A stack of four layers of electrons and holes

Fermions with the Coulomb interaction fill parallel planes, each with density 1/(πr_s²) and a neutralizing background in that plane, with no tunnelling. In Hartree units, we bound the ground-state energy per particle, ε, for d = 0.6, 1.5 and 4.

Layer | Height z | Charge | r_s | Flavours | Principal masses
1 | 0 | −1 | 2 | 1 | 5
2 | d | 1 | 1.5 | 1 | 5
3 | 3d | 1 | 1.5 | 2 | 2
4 | 4d | −1 | 2 | 1 | 1, 5

Bounds on ε are rounded outwards (lower ones down, upper ones up). Gaps and the trial's gain come from the printed numbers.

A layer with ν flavours has kinetic energy at least t = 1/(ν m r_s²), and its Fermi sea has the exchange energy −8/(3π√ν r_s), with m the masses' geometric mean and exchange reduced by the ellipse. From above, each layer is independently a sea, a polarized sea or a crystal (a polarized determinant of Gaussians on a triangular lattice). Let x be its share of the particles.

Layer | Share x | t | Exchange | Best state | Kinetic | Potential
1 | 9/50 | 0.0500 | −0.424 | crystal | 0.0866 | −0.4871
2 | 16/50 | 0.0889 | −0.566 | crystal | 0.1276 | −0.6289
3 | 16/50 | 0.1111 | −0.400 | polarized | 0.2222 | −0.5659
4 | 9/50 | 0.1118 | −0.408 | sea | 0.1118 | −0.4078
So Σxt = 0.0931 and ε ≤ −0.395.

From below (Onsager, Lieb–Narnhofer), smear each charge of layer i, and its background, over a ball of radius Rᵢ, and let zᵢⱼ be the layers' distances. By Newton's theorem that can only lower repulsion, and leaves attraction alone if Rᵢ + Rⱼ ≤ zᵢⱼ. The smeared energy is positive, once the self-energies 3x/(5R) are added. A sheet's potential is −2πn|z|, so unsmearing the backgrounds costs xᵢ⟨|zᵢⱼ + h − h′| − zᵢⱼ⟩/r_s,j² for each ordered pair of layers, h and h′ being heights in their balls. Within a layer that's 18xR/(35r_s²). For hollow shells 3/5 and 18/35 become 1/2 and 2/3.

d = 0.6 | 1 | 2 | 3 | 4
R | 0.26 | 0.34 | 0.34 | 0.26
R/r_s | 0.13 | 0.23 | 0.23 | 0.13
self-energy | 0.4154 | 0.5647 | 0.5647 | 0.4154
own background | 0.0060 | 0.0249 | 0.0249 | 0.0060
Opposite charges about touch for 1–2 (0.26 + 0.34 ≤ 0.6) and 3–4 (0.34 + 0.26 ≤ 0.6). No two layers' balls overlap. So ε ≥ 0.0931 − 1.9602 − 0.0618, which certifies −1.929.

d = 1.5 | 1 | 2 | 3 | 4
R | 0.68 | 0.82 | 0.82 | 0.68
R/r_s | 0.34 | 0.55 | 0.55 | 0.34
self-energy | 0.1588 | 0.2341 | 0.2341 | 0.1588
own background | 0.0157 | 0.0600 | 0.0600 | 0.0157
Opposite charges about touch for 1–2 (0.68 + 0.82 ≤ 1.5) and 3–4 (0.82 + 0.68 ≤ 1.5). No two layers' balls overlap. So ε ≥ 0.0931 − 0.7858 − 0.1514, which certifies −0.845.

d = 4 | 1 | 2 | 3 | 4
R | 2.16 | 1.62 | 1.62 | 2.16
R/r_s | 1.1 | 1.1 | 1.1 | 1.1
self-energy | 0.0500 | 0.1185 | 0.1185 | 0.0500
own background | 0.0500 | 0.1185 | 0.1185 | 0.0500
No two layers' balls overlap. So ε ≥ 0.0931 − 0.3370 − 0.3370, which certifies −0.581.

ε ≥ | d = 0.6 | d = 1.5 | d = 4
equal shells | −1.649 (R = 0.3) | −0.761 (R = 0.75) | −0.614 (R = 1.42)
unequal shells | −1.621 | −0.758 | −0.608
unequal balls | −1.929 | −0.845 | −0.581
best gap/0.488, the trial's gain over Σxt | 251% | 74% | 38%